Density-matrix bounds for HOSi⁺ as the Si–O bond stretches, (8e, 8o)

The model geometry is linear, with these bond lengths in Å: Si–O 1.56; O–H 0.97. From there Si–O is set to r = 1.3, 1.56, 1.9, 2.3 and 2.7 Å, the pieces moving rigidly. At each point H is the Coulomb Hamiltonian of 8 electrons in the 8 natural orbitals of a ¹A₁ CASSCF/def2-SVP solution, with 7 inner orbitals (5 a₁, 1 b₁, 1 b₂) kept full. This finite model is defined by its integrals in double precision, and its lower bounds say nothing about the continuum.

Orbitals at 1.56 Å (C2v labels; main atomic weights; outer means beyond the valence shells):
1 (a₁): mainly s (σ); O 2s 75%, Si 3p 15%
2 (a₁): σ(Si–O, O–H); O 2p 72%, H 1s 19%
3 (b₁), 4 (b₂): O 2pπ
5 (b₁), 6 (b₂): partly outer O pπ
7 (a₁): σ*(Si–O, O–H); H 1s 48%, O 2p 22%, non-valence 14%
8 (a₁): σ*(Si–O, O–H); Si 3p 35%, O 2s 18%, non-valence 28%

E(r) is H's lowest singlet eigenvalue, in millihartree (mEh) from −363.970 hartree. The correlation energy will mean its depth below the restricted Hartree–Fock solution of H that is reached from Φ, the closed-shell determinant of these orbitals with most weight in that state. How do the lower bounds hold up along this path, and do MP2 or coupled cluster fall below them?

Energy bounds are rounded outwards (lower ones down, upper ones up), and MP2, CCSD and CCSD(T) energies towards E. The bounds' gaps, and the percentages that follow, come from the printed numbers.

⟨H⟩ is linear in the one- and two-electron density matrices (the moments), so its minimum under conditions that every state obeys is a lower bound, here certified in interval arithmetic. The minimizing moments are called the optimum. With annihilators a, occupations n = a†a and their total N, ⟨B†B⟩ ≥ 0 for any linear combination B of monomials aa (D), a†a† (Q) or a†a (G). For aaa (T1) or a†aa (T2), the three-electron terms cancel in ⟨B†B + BB†⟩ ≥ 0. The moments are spin-invariant, and obey the sum rules ⟨X(N − 8)⟩ = ⟨XS_z⟩ = 0 for X = 1 or a†a.

Full CI gives the trial state Ψ (¹A₁), which is numerically exact, so the gaps below are the lower bounds' own slack.
r | natural occupations | weight of Φ | correlation energy | E ≤
1.3 Å | 1.99 1.98 1.98 1.98 0.02 0.02 0.02 0.01 | 0.96 | 122 | −30.904
1.56 Å | 1.99 1.98 1.97 1.97 0.03 0.03 0.02 0.02 | 0.96 | 135 | −134.855
1.9 Å | 1.98 1.97 1.97 1.97 0.03 0.03 0.03 0.02 | 0.95 | 148 | −72.061
2.3 Å | 1.98 1.96 1.95 1.95 0.05 0.05 0.03 0.02 | 0.93 | 163 | 40.107
2.7 Å | 1.99 1.98 1.61 1.61 0.39 0.39 0.02 0.01 | 0.45 | 201 | 103.802

Lower bounds, with each gap as a share of the correlation energy:
r | DQ | DQG | DQG+T1 | DQG+T1+T2
1.3 Å | −850 (671%) | −39.35 (6.9%) | −33.87 (2.4%) | −31.213 (0.25%)
1.56 Å | −1064 (688%) | −144.99 (7.5%) | −138.61 (2.8%) | −135.279 (0.31%)
1.9 Å | −1114 (704%) | −83.95 (8.0%) | −76.87 (3.2%) | −72.663 (0.41%)
2.3 Å | −1099 (699%) | 26.39 (8.4%) | 33.88 (3.8%) | 39.198 (0.56%)
2.7 Å | −883 (491%) | 91.14 (6.3%) | 96.97 (3.4%) | 102.768 (0.51%)
mean seconds | 0.04 | 0.09 | 0.2 | 1.4

Next is the DQG optimum, uncertified. An eigenvalue is the least value of a condition's mean square over B with coefficients of norm 1 (– if above −10⁻⁵). At 2.7 Å another singlet is so close that the optimum may resemble a mixture of states.
r | DQG gap | largest difference from Ψ's occupations | T1 eigenvalue | T2 eigenvalue | gap closed by T1
1.3 Å | 8.446 | 0.0029 | −0.0041 | −0.0063 | 65%
1.56 Å | 10.135 | 0.0041 | −0.0053 | −0.0081 | 63%
1.9 Å | 11.889 | 0.0049 | −0.0065 | −0.0098 | 60%
2.3 Å | 13.717 | 0.0059 | −0.0066 | −0.011 | 55%
2.7 Å | 12.662 | 0.0058 | −0.0043 | −0.012 | 46%

At 1.56 Å, Ψ has the leading weights |22220000⟩ 0.955, |22111100⟩ 0.0073, |22022000⟩ 0.0048 (digits are occupations of that point's natural orbitals, in order). The DQG optimum violates T2, for example on orbitals 1 [mainly s (σ)], 3 [O 2pπ], 5 [partly outer O pπ] and 8 [σ*(Si–O, O–H)]. Take B₁ = a†₈↓a₃↑a₁↑, B₂ = a†₁↓a₈↑a₃↑ and B₃ = a†₁↓a₅↑a₁↑ (braces are anticommutators).
rounded mean of | Ψ | DQG
{B₁†, B₁} = n₁↑n₃↑(1−n₈↓) + (1−n₁↑)(1−n₃↑)n₈↓ = n₈↓ + n₁↑n₃↑ − n₁↑n₈↓ − n₃↑n₈↓ | 0.9751 | 0.9764
{B₂†, B₂} = (1−n₁↓)n₃↑n₈↑ + n₁↓(1−n₃↑)(1−n₈↑) | 0.0127 | 0.0102
{B₃†, B₃} = n₁↑(1−n₁↓)n₅↑ + (1−n₁↑)n₁↓(1−n₅↑) | 0.0064 | 0.0065
{B₁†, B₂} = [n₃↑ + (1−n₃↑)]a†₁↑a†₁↓a₈↓a₈↑ = a†₁↑a†₁↓a₈↓a₈↑ | −0.0287 | −0.0013
{B₁†, B₃} = [n₁↑ + (1−n₁↑)]a†₁↓a†₃↑a₈↓a₅↑ = a†₁↓a†₃↑a₈↓a₅↑ | 0.0368 | 0.0463
{B₂†, B₃} = [(1−n₁↓) + n₁↓]a†₃↑a†₈↑a₅↑a₁↑ = a†₃↑a†₈↑a₅↑a₁↑ | −0.0077 | −0.0082
For B = B₁ − 10B₂ − 14B₃, the last column gives ⟨B†B + BB†⟩ = 0.9764 + 100×0.0102 + 196×0.0065 + 20×0.0013 − 28×0.0463 − 280×0.0082 = −0.2960, against 0.8871 in Ψ. Alone, this 3×3 block gives E ≥ −144.83, closing 1.6% of the gap.

That optimum also violates T1, for example on orbitals 1 [mainly s (σ)], 2 [σ(Si–O, O–H)], 3 [O 2pπ], 5 [partly outer O pπ] and 8 [σ*(Si–O, O–H)]. Take B₁ = a₅↑a₂↑a₁↑ and B₂ = a₈↑a₃↑a₂↑.
rounded mean of | Ψ | DQG
{B₁†, B₁} = n₁↑n₂↑n₅↑ + (1−n₁↑)(1−n₂↑)(1−n₅↑) = 1 − n₁↑ − n₂↑ − n₅↑ + n₁↑n₂↑ + n₁↑n₅↑ + n₂↑n₅↑ | 0.0118 | 0.0130
{B₂†, B₂} = n₂↑n₃↑n₈↑ + (1−n₂↑)(1−n₃↑)(1−n₈↑) | 0.0064 | 0.0039
{B₁†, B₂} = −[n₂↑ + (1−n₂↑)]a†₁↑a†₅↑a₈↑a₃↑ = −a†₁↑a†₅↑a₈↑a₃↑ | 0.0077 | 0.0082
In the last column the cross term's size exceeds the Cauchy–Schwarz limit √(0.0130×0.0039) = 0.0071. For B = B₁ − 2B₂, ⟨B†B + BB†⟩ = 0.0130 + 4×0.0039 − 4×0.0082 = −0.0042, against 0.0066 in Ψ. Alone, this 2×2 block gives E ≥ −144.93, closing 0.6% of the gap.

At 2.3 Å, where the DQG gap is largest in mEh, Ψ has the leading weights |22220000⟩ 0.930, |22111100⟩ 0.013, |21121010⟩ 0.0085. The DQG optimum violates T2, for example on orbitals 1 [σ(O–H)], 2 [σ(Si–O, O–H)], 7 [σ*(Si–O)] and 8 [σ*(O–H)]. Take B₁ = a†₁↓a₈↑a₂↓ and B₂ = a†₈↓a₈↑a₇↓.
rounded mean of | Ψ | DQG
{B₁†, B₁} = (1−n₁↓)n₂↓n₈↑ + n₁↓(1−n₂↓)(1−n₈↑) = n₁↓ − n₁↓n₂↓ − n₁↓n₈↑ + n₂↓n₈↑ | 0.0177 | 0.0152
{B₂†, B₂} = n₇↓n₈↑(1−n₈↓) + (1−n₇↓)(1−n₈↑)n₈↓ | 0.0067 | 0.0024
{B₁†, B₂} = [n₈↑ + (1−n₈↑)]a†₂↓a†₈↓a₇↓a₁↓ = a†₂↓a†₈↓a₇↓a₁↓ | 0.0085 | 0.0080
In the last column the cross term's size exceeds the Cauchy–Schwarz limit √(0.0152×0.0024) = 0.0060. For B = B₁ − 2B₂, ⟨B†B + BB†⟩ = 0.0152 + 4×0.0024 − 4×0.0080 = −0.0072, against 0.0105 in Ψ. Alone, this 2×2 block gives E ≥ 26.57, closing 1.3% of the gap.

That optimum also violates T1, for example on orbitals 2 [σ(Si–O, O–H)], 7 [σ*(Si–O)] and 8 [σ*(O–H)]. Take B₁ = a₈↓a₈↑a₇↑ and B₂ = a₇↑a₂↓a₂↑.
rounded mean of | Ψ | DQG
{B₁†, B₁} = n₇↑n₈↑n₈↓ + (1−n₇↑)(1−n₈↑)(1−n₈↓) = 1 − n₇↑ − n₈↑ − n₈↓ + n₇↑n₈↑ + n₇↑n₈↓ + n₈↑n₈↓ | 0.9695 | 0.9745
{B₂†, B₂} = n₂↑n₂↓n₇↑ + (1−n₂↑)(1−n₂↓)(1−n₇↑) | 0.0018 | 0.0008
{B₁†, B₂} = [n₇↑ + (1−n₇↑)]a†₈↑a†₈↓a₂↓a₂↑ = a†₈↑a†₈↓a₂↓a₂↑ | −0.0296 | −0.0536
In the last column the cross term's size exceeds the Cauchy–Schwarz limit √(0.9745×0.0008) = 0.0279. For B = B₁ + 12B₂, ⟨B†B + BB†⟩ = 0.9745 + 144×0.0008 − 24×0.0536 = −0.1967, against 0.5183 in Ψ. Alone, this 2×2 block gives E ≥ 26.53, closing 1.0% of the gap.

At 2.7 Å, Ψ has the leading weights |22220000⟩ 0.447, |22211000⟩ 0.161, |22120100⟩ 0.161. The DQG optimum violates T1, for example on orbitals 1 [O 2sσ], 2 [σ(O–H)] and 7 [σ*(O–H)]. For B = a₇↑a₂↑a₁↑, {B†, B} = n₁↑n₂↑n₇↑ + (1−n₁↑)(1−n₂↑)(1−n₇↑) = 1 − n₁↑ − n₂↑ − n₇↑ + n₁↑n₂↑ + n₁↑n₇↑ + n₂↑n₇↑ has the mean 0.0006 in Ψ, but −0.0014 in that optimum. Alone, this inequality, the better of two tried, gives E ≥ 91.53, closing 3.1% of the gap.

MP2, CCSD (iterated from the CISD amplitudes) and CCSD(T) are floating-point values for the same H, on the restricted Hartree–Fock solution that Φ relaxes to. A value below a lower bound is marked with the first rung that shows it. Unmarked values lie above E.
r | HOMO–LUMO gap (hartree) | MP2 | CCSD | CCSD(T)
1.3 Å | 1.46 | −29.29 | −30.18 | −30.35
1.56 Å | 1.31 | −135.67 < DQG+T1+T2 | −133.82 | −134.09
1.9 Å | 1.14 | −77.8 < DQG+T1 | −70.36 | −71.01
2.3 Å | 0.89 | 23.1 < DQG | 43.7 | 41.35
2.7 Å | 0.23 | 153.9 | 111.9 | 106.2
MP2 is below this H's exact energy at 1.56 Å, 1.9 Å and 2.3 Å, at 2.3 Å by at least 39.198 − 23.1 = 16.098 mEh (9.9% of the correlation energy).

One point's lower bound and another's upper bound enclose E(2.7 Å) − E(1.56 Å), which the trial energies put at 238.657.
conditions | at least | at most | width over that
DQG | 91.14 − (−134.855) = 225.995 | 103.802 − (−144.99) = 248.792 | 9.6%
DQG+T1 | 96.97 − (−134.855) = 231.825 | 103.802 − (−138.61) = 242.412 | 4.4%
DQG+T1+T2 | 102.768 − (−134.855) = 237.623 | 103.802 − (−135.279) = 239.081 | 0.61%
DQG proves that 1.56 Å is the lowest of these points in this orbital space, whereas DQ cannot rule out 1.3 Å, 1.9 Å, 2.3 Å or 2.7 Å.